Is the CCSD density matrix that of any state? H₃GePH₂ with Ge–H4 and Ge–H5 at 3.1 Å, (6e, 6o)

The model geometry is Cs, with these bond lengths in Å: Ge–P 2.33; P–H1, P–H2 1.42; Ge–H3 1.54; Ge–H4, Ge–H5 1.54. Angles: H3–Ge–P 113°, H4–Ge–P 108°, H1–P–Ge 94°. Dihedrals: H3–Ge–P–H1 47°, H4–Ge–P–H1 −75°, H5–Ge–P–H1 169°. From there Ge–H4 and Ge–H5 are set to 3.1 Å, the pieces moving rigidly. H is the Coulomb Hamiltonian of 6 electrons in the 6 natural orbitals of a ¹A′ CASSCF/cc-pVDZ solution, with 23 inner orbitals (17 a′, 6 a″) kept full. This finite model is defined by its integrals in double precision, and its lower bounds say nothing about the continuum.

Orbitals (Cs labels; main atomic weights):
1 (a′): σ(Ge–H3); H3 1s 50%, Ge 4p 27%
2 (a′): σ(Ge–H4, Ge–H5); Ge 4p 39%, H4/H5 1s 34%
3 (a″): σ(Ge–H4, Ge–H5); H4/H5 1s 70%, Ge 4p 28%
4 (a′): σ*(Ge–H4, Ge–H5); H4/H5 1s 65%, Ge 4p 17%
5 (a″): σ*(Ge–H4, Ge–H5); Ge 4p 68%, H4/H5 1s 29%
6 (a′): σ*(Ge–H3); H3 1s 42%, Ge 4p 41%

The determinant Φ with occupations |222000⟩ lies at −2418.6247 hartree. E is H's lowest singlet eigenvalue, in millihartree (mEh) from there, and −E will be called the correlation energy. Which positivity conditions do the CCSD moments break, and does that take the CCSD energy below E?

Energy bounds are rounded outwards (lower ones down, upper ones up), and the Hartree–Fock, MP2, CCSD and CCSD(T) energies towards E. The bounds' gaps, and the percentages that follow, come from the printed numbers.

⟨H⟩ is linear in the one- and two-electron density matrices (the moments), so its minimum under conditions that every state obeys is a lower bound, here certified in interval arithmetic. The minimizing moments are called the optimum. With annihilators a, occupations n = a†a and their total N, ⟨B†B⟩ ≥ 0 for any linear combination B of monomials aa (D), a†a† (Q) or a†a (G). For aaa (T1) or a†aa (T2), the three-electron terms cancel in ⟨B†B + BB†⟩ ≥ 0. The moments are spin-invariant, and obey the sum rules ⟨X(N − 6)⟩ = ⟨XS_z⟩ = 0 for X = 1 or a†a.

Full CI (95 ¹A′ functions) gives a state Ψ with the leading weights |222000⟩ 0.580, |211110⟩ 0.161, |220200⟩ 0.142, |202200⟩ 0.029, |200220⟩ 0.028, |220020⟩ 0.018. Ψ proves E ≤ −179.620 and is numerically exact, so a lower bound's gap to that is its own slack. MP2, CCSD (iterated from the CISD amplitudes) and CCSD(T) are floating-point values for the same H, on the restricted Hartree–Fock solution that Φ relaxes to. Its HOMO–LUMO gap is 0.24 hartree. In mEh from Φ, it lies at −1.115, MP2 at −91.308, CCSD at −174.336 and CCSD(T) at −179.815.

The CCSD moments are symmetrized matrix elements between its left (Λ) and right states. They obey the sum rules and give its energy, but since the two states differ, squares need not be positive. Like the optima, they are uncertified. In this selection, n with no arrow counts both spins, and S is an orbital's spin.
rounded mean of | Ψ | CCSD | DQG+T1+T2 | DQG
n₁ | 1.978 | 1.980 | 1.977 | 1.973
n₂ | 1.672 | 1.748 | 1.671 | 1.680
n₃ | 1.428 | 1.325 | 1.428 | 1.425
n₄ | 0.596 | 0.673 | 0.596 | 0.598
n₅ | 0.305 | 0.253 | 0.305 | 0.297
n₆ | 0.022 | 0.020 | 0.022 | 0.027
a†₄↑a†₄↓a₃↓a₃↑ | −0.307 | −0.416 | −0.306 | −0.325
a†₄↑a†₄↓a₂↓a₂↑ | −0.156 | −0.041 | −0.156 | −0.168
a†₅↑a†₅↓a₂↓a₂↑ | −0.140 | −0.228 | −0.139 | −0.134
S₄·S₅ | −0.118 | −0.104 | −0.117 | −0.111
S₂·S₃ | −0.117 | −0.104 | −0.117 | −0.112

An eigenvalue is the least value of a condition's mean square over B with coefficients of norm 1. For the CCSD moments:
condition | eigenvalue | its operator B
D | −0.054 | 0.61 a₄↓a₄↑ − 0.59 a₅↓a₅↑ + 0.41 a₃↓a₃↑ + 0.17 a₅↓a₃↑ − 0.17 a₅↑a₃↓ + …
Q | −0.055 | 0.61 a†₂↑a†₂↓ − 0.61 a†₃↑a†₃↓ − 0.39 a†₄↑a†₄↓ − 0.18 a†₂↑a†₄↓ + 0.18 a†₂↓a†₄↑ + …
G | −0.049 | 0.47 a†₂↑a₄↑ + 0.47 a†₂↓a₄↓ − 0.46 a†₃↑a₅↑ − 0.46 a†₃↓a₅↓ + 0.19 a†₅↑a₃↑ + …
T1 | −0.050 | 0.61 a₆↑a₃↓a₃↑ − 0.57 a₆↑a₂↓a₂↑ + 0.40 a₆↑a₄↓a₄↑ − 0.20 a₆↑a₄↑a₂↓ + 0.20 a₆↑a₄↓a₂↑ + …
T2 | −0.066 | 0.53 a†₂↓a₃↓a₃↑ + 0.35 a†₂↓a₄↓a₄↑ + 0.28 a†₅↓a₄↓a₃↑ − 0.28 a†₄↓a₅↑a₃↓ − 0.27 a†₅↓a₄↑a₃↓ + …

CCSD violates D, for example on orbitals 3 [σ(Ge–H4, Ge–H5)] and 4 [σ*(Ge–H4, Ge–H5)]. Take B₁ = a₃↓a₃↑ and B₂ = a₄↓a₄↑.
rounded mean of | Ψ | CCSD
B₁†B₁ = n₃↑n₃↓ | 0.628 | 0.580
B₂†B₂ = n₄↑n₄↓ | 0.210 | 0.254
B₁†B₂ = a†₃↑a†₃↓a₄↓a₄↑ | −0.307 | −0.416
In the last column the cross term's size exceeds the Cauchy–Schwarz limit √(0.580×0.254) = 0.384. For B = 2B₁ + 3B₂, ⟨B†B⟩ = 4×0.580 + 9×0.254 − 12×0.416 = −0.386, against 0.718 in Ψ.

CCSD violates Q, for example on orbitals 3 [σ(Ge–H4, Ge–H5)] and 4 [σ*(Ge–H4, Ge–H5)]. Take B₁ = a†₄↑a†₄↓ and B₂ = a†₃↑a†₃↓.
rounded mean of | Ψ | CCSD
B₁†B₁ = (1−n₄↑)(1−n₄↓) = 1 − n₄↑ − n₄↓ + n₄↑n₄↓ | 0.615 | 0.581
B₂†B₂ = (1−n₃↑)(1−n₃↓) = 1 − n₃↑ − n₃↓ + n₃↑n₃↓ | 0.200 | 0.254
B₁†B₂ = a₄↓a₄↑a†₃↑a†₃↓ = a†₃↑a†₃↓a₄↓a₄↑ | −0.307 | −0.416
In the last column the cross term's size exceeds the Cauchy–Schwarz limit √(0.581×0.254) = 0.384. For B = 2B₁ + 3B₂, ⟨B†B⟩ = 4×0.581 + 9×0.254 − 12×0.416 = −0.382, against 0.576 in Ψ.

CCSD violates G, for example on orbitals 2, 3 [σ(Ge–H4, Ge–H5)] and 4, 5 [σ*(Ge–H4, Ge–H5)]. Take B₁ = a†₅↓a₃↓ and B₂ = a†₂↑a₄↑.
rounded mean of | Ψ | CCSD
B₁†B₁ = n₃↓(1−n₅↓) = n₃↓ − n₃↓n₅↓ | 0.671 | 0.597
B₂†B₂ = (1−n₂↑)n₄↑ = n₄↑ − n₂↑n₄↑ | 0.121 | 0.059
B₁†B₂ = a†₃↓a₅↓a†₂↑a₄↑ = a†₂↑a†₃↓a₅↓a₄↑ | −0.201 | −0.202
In the last column the cross term's size exceeds the Cauchy–Schwarz limit √(0.597×0.059) = 0.188. For B = B₁ + 3B₂, ⟨B†B⟩ = 0.597 + 9×0.059 − 6×0.202 = −0.084, against 0.554 in Ψ.

CCSD violates T1, for example on orbitals 1 [σ(Ge–H3)], 3 [σ(Ge–H4, Ge–H5)] and 4 [σ*(Ge–H4, Ge–H5)]. Take B₁ = a₃↓a₃↑a₁↑ and B₂ = a₄↓a₄↑a₁↑ (braces are anticommutators).
rounded mean of | Ψ | CCSD
{B₁†, B₁} = n₁↑n₃↑n₃↓ + (1−n₁↑)(1−n₃↑)(1−n₃↓) = 1 − n₁↑ − n₃↑ − n₃↓ + n₁↑n₃↑ + n₁↑n₃↓ + n₃↑n₃↓ | 0.623 | 0.570
{B₂†, B₂} = n₁↑n₄↑n₄↓ + (1−n₁↑)(1−n₄↑)(1−n₄↓) | 0.214 | 0.263
{B₁†, B₂} = [n₁↑ + (1−n₁↑)]a†₃↑a†₃↓a₄↓a₄↑ = a†₃↑a†₃↓a₄↓a₄↑ | −0.307 | −0.416
In the last column the cross term's size exceeds the Cauchy–Schwarz limit √(0.570×0.263) = 0.387. For B = 2B₁ + 3B₂, ⟨B†B + BB†⟩ = 4×0.570 + 9×0.263 − 12×0.416 = −0.345, against 0.734 in Ψ.

CCSD violates T2, for example on orbitals 3 [σ(Ge–H4, Ge–H5)], 4 [σ*(Ge–H4, Ge–H5)] and 6 [σ*(Ge–H3)]. Take B₁ = a†₆↓a₃↓a₃↑ and B₂ = a†₆↓a₄↓a₄↑.
rounded mean of | Ψ | CCSD
{B₁†, B₁} = n₃↑n₃↓(1−n₆↓) + (1−n₃↑)(1−n₃↓)n₆↓ = n₆↓ + n₃↑n₃↓ − n₃↑n₆↓ − n₃↓n₆↓ | 0.623 | 0.570
{B₂†, B₂} = n₄↑n₄↓(1−n₆↓) + (1−n₄↑)(1−n₄↓)n₆↓ | 0.214 | 0.263
{B₁†, B₂} = [(1−n₆↓) + n₆↓]a†₃↑a†₃↓a₄↓a₄↑ = a†₃↑a†₃↓a₄↓a₄↑ | −0.307 | −0.416
In the last column the cross term's size exceeds the Cauchy–Schwarz limit √(0.570×0.263) = 0.387. For B = 2B₁ + 3B₂, ⟨B†B + BB†⟩ = 4×0.570 + 9×0.263 − 12×0.416 = −0.345, against 0.734 in Ψ.

The lower bounds L are:
conditions | L | gap over −E | seconds
DQ | −343.837 | 91% | 0.1
DQG | −184.133 | 2.5% | 0.2
DQG+T1 | −180.558 | 0.52% | 0.3
DQG+T1+T2 | −179.730 | 0.061% | 1.1
Each comes with an identity ⟨H⟩ − L = a sum of squares, which holds for any moments that obey the sum rules. Split by condition, the certificates found give, in mEh:
certificate | moments | D | Q | G | T1 | T2 | rounding | ⟨H⟩ − L
DQ | Ψ | 82.509 | 81.708 | – | – | – | 0.000 | 164.217
DQ | CCSD | 87.970 | 81.531 | – | – | – | 0.000 | 169.501
DQG | Ψ | 0.676 | 0.950 | 2.887 | – | – | 0.000 | 4.513
DQG | CCSD | 0.862 | 1.272 | 7.663 | – | – | 0.000 | 9.797
DQG+T1 | Ψ | 0.134 | 0.073 | 0.197 | 0.533 | – | 0.001 | 0.938
DQG+T1 | CCSD | 0.769 | 0.289 | 1.650 | 3.515 | – | −0.001 | 6.222
DQG+T1+T2 | Ψ | 0.002 | 0.019 | 0.004 | 0.020 | 0.065 | 0.000 | 0.110
DQG+T1+T2 | CCSD | 0.083 | 0.940 | 0.079 | 0.081 | 4.211 | 0.000 | 5.394

CCSD is at least 5.284 mEh above E (about 2.9% of −E), although no state has its moments. Only DQG+T1+T2 shows that CCSD(T) is below E, and puts it at least 0.085 mEh below (about 0.047% of −E). MP2 is at least 88.312 mEh above E (about 49% of −E).